Sum-rule bounds on the frontier π polarizability of the 2,2′-bipyridine radical anion

The 2,2′-bipyridine radical anion, C₁₀H₈N₂⁻, has the SMILES c1ccc(-c2ccccn2)nc1 when neutral, whose order numbers its heavy atoms. It is held planar, with these (y, z) in Å and their images under (y, z) → (−y, −z): C1 (0.07, 3.51), C2 (−1.18, 2.85), C3 (−1.22, 1.47), C4 (0, 0.72), C9 (−1.21, −2.70), N10 (−1.22, −1.38). Hydrogens lie on the outer bisectors, with C–H = 1.09 Å. Ĥ is the Coulomb Hamiltonian of 9 of its 13 valence π electrons (74 electrons in all are frozen) in 8 orbitals: π₃² π₄² π₅² π₆² π₇¹ of Hartree–Fock (ROHF) in 6-31G, and the lowest 3 of the 5 virtual π combinations closest to the STO-3G space. Its rounded integrals define a finite-basis problem, not the continuum one. Energies are in Eh, with totals counted from E(ROHF) = −491.992 Eh. The spin-averaged Fock levels are π₃ −0.228 (19% each on C1 and C8), π₄ −0.221 (17% each on C2 and C7), π₅ −0.209 (16% each on C3 and C6), π₆ −0.134 (18% each on C1 and C8), π₇ 0.134 (18% each on C4 and C5), π₈ 0.381 (17% each on C2 and C7), π₉ 0.392 (16% each on C12 and C9) and π₁₀ 0.425 (17% each on C4 and C5). Percentages are uncertified weights of orbitals on atoms and, below, of vectors in excitations i → a of the ROHF determinant (only the largest are listed).

ψ is the lowest of 1176 ²Au states (in C₂h). An excited state n, at ω above it, has strength s = |⟨n|Z|ψ⟩|², where Z sums the electrons' coordinates. Bound α_zz = 2Σs/ω, and likewise α_yy, in atomic units, from the sums m_k = Σsωᵏ, which are expectation values in ψ, and a sharp floor under ω. Bounds are rounded outwards. Widths are taken from the printed bounds; other table entries, intermediate steps and diagnostics use unrounded values.

Z takes ψ into 1176 excited ²Bg states, as 36% π₇ → π₁₀, 23% π₆ → π₇ and 11% π₅ → π₈. The lowest (84% π₇ → π₈) has ω ≥ Δ = 0.142. Both ψ and Δ come from an untimed diagonalization, and are then verified. The sums are m₀ = 18.0987, m₁ = 5.08594, m₂ = 1.71459 and m₃ = 0.685913. Putting every ω at Δ gives Unsöld's α_zz ≤ 2m₀/Δ = 36.197/0.142 ≈ 255. The mean is a₁ = m₁/m₀ = 0.28101, so by convexity α_zz ≥ 36.197/0.28101 ≈ 128. With the variance b₁² = m₂/m₀ − a₁² ≈ 0.015768, the worst case is a 2×2 matrix with elements a₁, b₁ and a* that has one level at Δ. That needs a* = 0.142 + 0.015768/(0.28101 − 0.142) ≈ 0.2554, so α_zz ≤ 36.197/(0.28101 − 0.015768/0.2554) ≈ 166. From m₃ the true element is a₂ ≈ 0.4342, and 36.197/(0.28101 − 0.015768/0.4342) ≈ 147.9 is a lower bound again. In general the sums through m_2k fix k Lanczos steps, and α_zz = 2m₀/(a₁ − b₁²/(a₂ − b₂²/…)). As the derivatives of 1/ω alternate in sign, this is too low when cut off after a_k (Gauss), and too high when closed by the a* that puts a pole at Δ (Radau):
k | a_k | b_k | a* | α_zz ≥ | ≤ | width/middle
1 | 0.2810 | 0.1256 | 0.2554 | 128 | 166 | 26%
2 | 0.4342 | 0.1975 | 0.3603 | 147.9 | 155.7 | 5.1%
3 | 0.9638 | 0.3193 | 0.3109 | 150.2 | 151.7 | 0.99%
4 | 0.9595 | 0.4991 | 0.5261 | 150.54 | 150.97 | 0.29%
5 | 1.165 | 0.6582 | 0.8204 | 150.65 | 150.83 | 0.12%
6 | 1.438 | 0.7980 | 1.174 | 150.714 | 150.795 | 0.054%
7 | 1.662 | 0.7209 | 1.206 | 150.755 | 150.787 | 0.021%

The 7 steps take 9 ms. At k = 2, Gauss puts the rounded strengths 13.76 at 0.211 and 4.34 at 0.505, and Radau 5.61 at 0.142, 11.07 at 0.307 and 1.42 at 0.626. The uncertified spectrum's main lines are 0.642 at 0.142 (84% π₇ → π₈), 10.9 at 0.200 (67% π₇ → π₁₀) and 1.78 at 0.418 (22% π₅ → π₈). Radau's pole at Δ gives 51% of its bound, but the real level only 6.0% of α_zz. The upper side has 63% of the unrounded slack. The oscillator strengths sum to 2m₁ = 10.2, against 9 active electrons.

Y takes ψ into 1176 excited ²Bg states, as 31% π₆ → π₉, 24% π₃ → π₈ and 20% π₅ → π₁₀. The lowest (84% π₇ → π₈) has ω ≥ Δ = 0.142. Here m₀ = 7.660, so α_yy ≤ 15.32/0.142 ≈ 108, and then:
k | a_k | b_k | a* | α_yy ≥ | ≤ | width/middle
1 | 0.4281 | 0.09140 | 0.1712 | 35.7 | 40.4 | 12%
2 | 0.5148 | 0.2510 | 0.3253 | 37.19 | 38.11 | 2.4%
3 | 0.7986 | 0.3612 | 0.4177 | 37.46 | 37.70 | 0.64%
4 | 0.8740 | 0.4234 | 0.5348 | 37.543 | 37.618 | 0.20%

By each table's last row, the difference α_zz − α_yy lies in [113.137, 113.244], and its sign is settled at k = 1. At a frequency ν < 0.142, 2/ω becomes 1/(ω − ν) + 1/(ω + ν). At k = 7, the ν² coefficient of α_zz lies in [3473, 3495], and α_zz(ν) in:
ν | k = 1 | k = 2 | k = 7
0.043 | [131, 178] | [153, 166] | [157.517, 157.603]
0.085 | [141, 232] | [173, 206] | [182.07, 182.73]
0.13 | [163, 765] | [229, 581] | [263, 292]